Klein–Gordon levels of a spinless particle in a charge screened by an exponential cloud, from both sides

In the continuum in three dimensions (ħ = c = 1, unit mass), (E − V)²ψ = (1 − ∇²)ψ with V = −0.45(1/r + 0.01)e^(−0.02r). The less singular solution is taken at r = 0. Bound the lowest positive E for ℓ = 0, ℓ = 1 and ℓ = 2. Errors are relative to the binding energy 1 − E.

Bounds are rounded outwards (lower ones down, upper ones up). Errors come from the printed numbers.

In each sector, and for any φ(r), completing a square gives 1 − ∇² ≥ M = 1 + φ′ + (2ℓ + 2)φ/r − φ². A solution needs (E − V)² ≥ M somewhere, and V ≤ 0, so E ≥ inf L with L = V + √M. From above, a trial energy E < 1 is at or above the level once ⟨(E − V)²⟩ ≥ 1 + ⟨p²⟩ in some state, so any reduced radial function u gives E ≤ ⟨V⟩ + √(1 + ⟨p²⟩ − ⟨V²⟩ + ⟨V⟩²). From a simple start, and with coefficients from convex optimization, each step adds the term that does best and can be rounded and proved in interval arithmetic, with near ties going to the shorter formula. A few of the others, picked by rank, are compared with it, using unrounded and uncertified optima. The tables give L at a few radii, the lower bound's error, and the time to round and prove it. Errors are measured from the middle of a validated node count's interval.

Take ℓ = 0. As V ≥ −0.45/r, N = ½ + √(0.25 − 0.2025) ≈ 0.717945 gives E ≥ N/√(N² + 0.2025) ≥ 0.8473 (3.0%).
1. With φ = 0.285/r + 0.5275, M = 0.203775/r² + 0.754325/r + 0.72174375 and L ≥ 0.8495, tightest at r ≈ 0.41 and ∞.
2. Adding 1/(5 + r) removes 81% of the error. That gain would be 95% as large with e^(−0.2r) and 39% with r/(25 + r²). With φ = 0.28206/r + 0.5245 + 0.04/(5 + r), M = 0.2025021564/r² + 0.75311906/r + 0.72489975 + 0.0574352/(r(5 + r)) − 0.04196/(5 + r) − 0.0416/(5 + r)² and L ≥ 0.85138, tightest at r ≈ 1.2 and ∞.
3. Adding r/(25 + r²) removes 91% of the error. That gain would be 99% as large with r e^(−0.2r) and 39% with r/(0.5 + r). With φ = 0.282056/r + 0.5239 + 0.0367/(5 + r) + 0.027r/(25 + r²), φ′ + 2φ/r = 0.282056/r² + 1.0478/r + 0.0367(10 + r)/(r(5 + r)²) + 0.027(75 + r²)/(25 + r²)² and L ≥ 0.851774, tightest at r ≈ 0.62 and 2.9.
A node count gives 0.85181453 < E < 0.85181454.
step | L(0.1) | L(0.66) | L(1.7) | L(3.4) | L(7) | error | time
1 | 0.8564 | 0.8499 | 0.8515 | 0.8526 | 0.8533 | 1.6% | 70 ms
2 | 0.85325 | 0.85158 | 0.85147 | 0.85212 | 0.85317 | 0.29% | 0.2 s
3 | 0.851932 | 0.851775 | 0.851799 | 0.851787 | 0.852337 | 0.027% | 0.3 s
u = r e^(−0.65r) has ⟨p²⟩ = 0.4225, ⟨V⟩ = −147199/511104 ≈ −0.2880 and ⟨V²⟩ ≈ 0.1685, so the root is about 1.1563 and E ≤ 0.869 (12%). u = r^0.72 e^(−0.533r) has ⟨p²⟩ ≈ 0.64565682, ⟨V⟩ ≈ −0.32862713 and ⟨V²⟩ ≈ 0.36020466, so the root is about 1.18044396 and E ≤ 0.8518169 (0.0016%). The Schrödinger level, near 0.9032 with its rest mass, is too high by about 35%.

Take ℓ = 1. As V ≥ −0.45/r, N = ½ + √(2.25 − 0.2025) ≈ 1.93091 gives E ≥ N/√(N² + 0.2025) ≥ 0.9739 (21%).
1. With φ = 0.2/r + 0.212, M = 0.56/r² + 0.7632/r + 0.955056 and L ≥ 0.9772, tightest at r ≈ 6.4 and ∞.
2. Adding 1/(50 + r) removes 87% of the error. That gain would be 99% as large with r e^(−0.1r). With φ = 0.0691/r + 0.207 + 1.16/(50 + r), M = 0.20252519/r² + 0.7993926/r + 0.957151 + 4.479688/(r(50 + r)) − 0.48024/(50 + r) − 2.5056/(50 + r)² and L ≥ 0.97821, tightest at r ≈ 8.3.
3. Adding r e^(−0.02r) removes 99.6% of the error. That gain would be 97% as large with e^(−0.05r). With φ = 0.069092/r + 0.2068 + 1.01/(50 + r) + 0.00037584r e^(−0.02r), φ′ + 4φ/r = 0.207276/r² + 0.8272/r + 1.01(200 + 3r)/(r(50 + r)²) + 0.0000075168(250 − r)e^(−0.02r) and L ≥ 0.97836611, tightest at r ≈ 5.5 and 15.
A node count gives 0.978366769 < E < 0.978366771.
step | L(3) | L(5.8) | L(9.9) | L(16) | L(30) | error | time
1 | 0.9822 | 0.9773 | 0.9778 | 0.9788 | 0.9798 | 5.4% | 40 ms
2 | 0.97893 | 0.97830 | 0.97824 | 0.97845 | 0.97899 | 0.72% | 90 ms
3 | 0.97836891 | 0.97836613 | 0.97836655 | 0.97836614 | 0.9783841 | 0.0031% | 0.3 s
u = r² e^(−0.23r) has ⟨p²⟩ = 0.0529, ⟨V⟩ ≈ −0.0472867 and ⟨V²⟩ ≈ 0.0031275, so the root is about 1.0256747 and E ≤ 0.978388 (0.098%). u = r^1.93 e^(−0.227r) has ⟨p²⟩ ≈ 0.055358341, ⟨V⟩ ≈ −0.048463248 and ⟨V²⟩ ≈ 0.003326929, so the root is about 1.026830121 and E ≤ 0.97836688 (0.00051%).

Take ℓ = 2. As V ≥ −0.45/r, N = ½ + √(6.25 − 0.2025) ≈ 2.95917 gives E ≥ N/√(N² + 0.2025) ≥ 0.98863 (62%).
1. With φ = 0.5/r + 0.124, M = 2.25/r² + 0.62/r + 0.984624 and L ≥ 0.99225, tightest at r ≈ 15 and ∞.
2. Adding r/(100 + r) removes 88% of the error. That gain would be 97% as large with e^(−0.01r). With φ = 0.041/r + 0.155 − 0.037r/(100 + r), M = 0.203319/r² + 0.91729/r + 0.975975 − 0.255966/(100 + r) + 0.01147r/(100 + r) + 0.037r/(100 + r)² − 0.001369r²/(100 + r)² and L ≥ 0.992907, tightest at r ≈ 18.
3. Adding e^(−0.02r) removes 99% of the error. That gain would be 99.7% as large with r e^(−0.01r). With φ = 0.04084/r + 0.21 − 0.1269r/(100 + r) − 0.059402e^(−0.02r), φ′ + 6φ/r = 0.2042/r² + 1.26/r − 0.2538(350 + 3r)/(100 + r)² + 0.00118804(r − 300)e^(−0.02r)/r and L ≥ 0.992995, tightest at r ≈ 14 and 34.
A node count gives 0.992996204 < E < 0.992996205.
step | L(8) | L(14) | L(22) | L(32) | L(50) | error | time
1 | 0.99574 | 0.99230 | 0.99262 | 0.99331 | 0.99400 | 11% | 50 ms
2 | 0.993369 | 0.992951 | 0.992923 | 0.993042 | 0.993257 | 1.3% | 0.1 s
3 | 0.9930045 | 0.9929950 | 0.9929959 | 0.9929951 | 0.9930046 | 0.017% | 0.2 s
u = r³ e^(−0.15r) has ⟨p²⟩ = 9/400 = 0.0225, ⟨V⟩ ≈ −0.01814027 and ⟨V²⟩ ≈ 0.00042890, so the root is about 1.01113806 and E ≤ 0.9929978 (0.023%). u = r^2.94 e^(−0.148r) has ⟨p²⟩ ≈ 0.022809033, ⟨V⟩ ≈ −0.018292565 and ⟨V²⟩ ≈ 0.000438328, so the root is about 1.011288941 and E ≤ 0.99299638 (0.0025%).

Without the node counts, the best bounds above put the steps from one of these levels to the next between 0.126549 and 0.126593, and between 0.0146281 and 0.0146303.